A moment bootstrap for the infinite-U Hubbard model on a two-dimensional net with four-rings, 10-rings and three sites per cell at n = 5/9

Spin-½ electrons move on an infinite two-dimensional lattice with sites A, B and C in each cell, and the operators c are projected so that no site is doubly occupied. Each cell's bonds, with the far end's cell offset in brackets, are of four types:
  α: A–B
  β: B–C
  γ: A–A(0,1)
  δ: B–C(1,1), C–B(1,1)
Coordination numbers are 3 for A and C, and 4 for B.

  H = −Σ_bonds t T_ij,

with T_ij = Σ_σ (c†_iσ c_jσ + h.c.) and n_i = n_i↑ + n_i↓. Here t = 1. There are n = 5/9 electrons per site, or 5/3 per cell, and e is the ground-state energy per site. Which families of operators raise the lower bound on e most?

Bounds on e are rounded outwards (lower ones down, upper ones up). Gaps and percentages come from the rounded bounds.

For any operators O_a, the matrix ⟨O_a† O_b⟩ is positive semidefinite. The expectation values (moments) of a ground state averaged over the symmetries of H obey this. So the least energy of all symmetric moments that do, and that have the given density, is a lower bound, which a sum of squares certifies. Sites are named by position, so B10 is site B of cell (1,0). The equations of motion
  [c↑(A01), H] = −[c↑(A00) + c↑(B01) + c↑(A02)] + 0.5 n(A01) [c↑(A00) + c↑(B01) + c↑(A02)] − (S(A01)·σ [c(A00) + c(B01) + c(A02)])↑,
  [c↑(B11), H] = −[c↑(C00) + c↑(A11) + c↑(C11) + c↑(C22)] + 0.5 n(B11) [c↑(C00) + c↑(A11) + c↑(C11) + c↑(C22)] − (S(B11)·σ [c(C00) + c(A11) + c(C11) + c(C22)])↑,
  [c↑(C11), H] = −[c↑(B00) + c↑(B11) + c↑(B22)] + 0.5 n(C11) [c↑(B00) + c↑(B11) + c↑(B22)] − (S(C11)·σ [c(B00) + c(B11) + c(B22)])↑
suggest which O to try, with S_i the spin at i and σ the Pauli matrices.

Positive density matrices on single bonds, kept throughout, give e ≥ −1.5031. At that optimum the amplitudes g = ⟨c†_i↑ c_j↑⟩ around site B have Σg² = 0.2167² + 3 × 0.2480² ≈ 0.231, above Pauli's limit ⟨n↑⟩(1 − ⟨n↑⟩) = 0.2182 × 0.7818 ≈ 0.171. Operators are taken from windows: those of radius 0 to 2, counted in bonds, around the sites A00 B00 hold 2, 7 and 15 sites. Taking as O every c_i and c†_i in the largest window gives −1.1485. That optimum has Σg² = 0.170² + 0.125² + 2 × 0.188² ≈ 0.115. The site is empty, spin up or spin down with probabilities 0.422, 0.289 and 0.289, and Cauchy–Schwarz limits Σg² to 0.422 × 0.289 ≈ 0.122. With windows of radius 0, 1 and 2 this bound is −1.5031, −1.2474 and −1.1485.

Upper bounds come from trial states. Uncorrelated sites, filled at random, have energy 0. A Fermi sea with one fixed spin direction on each site (a net spin of 0.28 per site) gives e ≤ −0.7635. Separate strips holding 9/10 of the bonds, in matrix-product states of bond dimension 50, give e ≤ −0.7264. A gap is the distance from a lower bound to −0.7635, relative to the energy 0.7635 gained over the uncorrelated sites.

Each round now tries every remaining family and keeps the best. One-site operators fill the window of radius 2, and the others that of radius 1, which has 6 bonds. Here a pair i, j is a bond; a triple i, j, k is any three connected sites; l is two bonds from i; ñ_i = n_i − 2/3. Adjoints and all spin components are included. The 4-site ρ is the density matrix of the sites A00 B00 C00 B11 and A00 B00 C00 A01. A ground state also has ⟨[H, O]⟩ = 0, which is tried for number-conserving O of low degree whose equation needs no new moments. Trials above a size limit were skipped. Each entry is the rise of the rounded lower bound, in percent of the distance 0.3850 from −1.1485 to the upper bound, and 0 stands for anything under 0.05.
family | new moments at first | round 1 | round 2 | round 3 | round 4 | round 5
{n_i, S_i, c†_i c_j} | 148 | 40.5 | 1.1 | 0.1 | 0 | 0
c_i c_j | 16 | 0 | 1.4 | 0 | 0 | 0
ñ_i c_j | 79 | 40.8 | 3.6 | 1.3 | 0.8 | kept
S_i c_j | 93 | 47.0 | kept | kept | kept | kept
S_i S_j | 18 | 0 | 0 | 0 | 0 | 0
ñ_i ñ_j | 14 | 0 | 0 | 0 | 0 | 0
c†_i c_j c_k | 440 | 26.8 | 6.6 | kept | kept | kept
ñ_i ñ_j c_k | 253 | 6.0 | 1.5 | 0.9 | 0.4 | not tried
c_i c_j c_k | 153 | 0 | 0 | 0.8 | 0.3 | 0.1
S_i c_l | 162 | 1.6 | 2.2 | 1.6 | kept | kept
S_i S_l | 42 | 0 | 0 | 0 | 0 | 0
4-site ρ | 172 | 0.9 | 0.9 | 0 | 0 | 0
⟨[H, O]⟩ = 0 | 0 | no equations | 0 | 0 | 0 | 0.1
Once S_i c_j is in, the gain from c_i c_j grows from 0% to 1.4%. Once c†_i c_j c_k is in, the gain from c_i c_j c_k grows from 0% to 0.8%. Most of what {n_i, S_i, c†_i c_j} offered in round 1 is also supplied by S_i c_j. Most of what ñ_i c_j offered in round 1 is also supplied by S_i c_j.

In the ladder each row adds to those above it. The last columns are some uncertified means at one optimum. Sums and limits use their unrounded values.
added | moments | largest matrix | seconds for this solve alone | lower bound | gap | T_ij on α | T_ij on β | T_ij on γ | T_ij on δ | S_i·S_j on γ | Σg² | its Cauchy–Schwarz limit
bonds only | 15 | 2 | <0.1 | −1.5031 | 97% | 0.867 | 0.992 | 0.667 | 0.992 | −0.083 | 0.231 | 0.123
c_i | 47 | 15 | <0.1 | −1.1485 | 50% | 0.680 | 0.498 | 0.761 | 0.754 | −0.045 | 0.115 | 0.122
S_i c_j | 140 | 27 | <0.1 | −0.9675 | 27% | 0.488 | 0.557 | 0.642 | 0.608 | −0.002 | 0.080 | 0.125
c†_i c_j c_k | 596 | 81 | 1 | −0.9421 | 23% | 0.470 | 0.541 | 0.628 | 0.594 | −0.032 | 0.076 | 0.124
S_i c_l | 850 | 99 | 3 | −0.9359 | 23% | 0.468 | 0.535 | 0.624 | 0.590 | −0.026 | 0.075 | 0.125
ñ_i c_j | 959 | 111 | 3 | −0.9328 | 22% | 0.469 | 0.529 | 0.620 | 0.590 | −0.029 | 0.075 | 0.125
c_i c_j c_k | 962 | 111 | 3 | −0.9324 | 22% | 0.469 | 0.528 | 0.621 | 0.590 | −0.029 | 0.075 | 0.125
all the others at once | 1588 | 138 | 6 | −0.9314 | 22% | 0.471 | 0.525 | 0.620 | 0.589 | −0.031 | 0.074 | 0.125

From the bound −0.9324 after round 5, leaving out c_i costs 0.0312; c†_i c_j c_k costs 0.0092; S_i c_j costs 0.0057; S_i c_l costs 0.0031; ñ_i c_j costs 0.0023; c_i c_j c_k costs 0.0004.

The gap 0.1679 of the best bound splits among the terms of H by the difference of their uncertified means:
term | coefficient per site | mean in the bound | in the best trial state | part of the gap
T_ij on α bonds | −1/3 | 0.4705 | 0.4613 | 0.003
T_ij on β bonds | −1/3 | 0.5252 | 0.3441 | 0.060
T_ij on γ bonds | −1/3 | 0.6202 | 0.5218 | 0.033
T_ij on δ bonds | −2/3 | 0.5891 | 0.4817 | 0.072

Result: −0.9314 ≤ e ≤ −0.7635, a gap of 22%.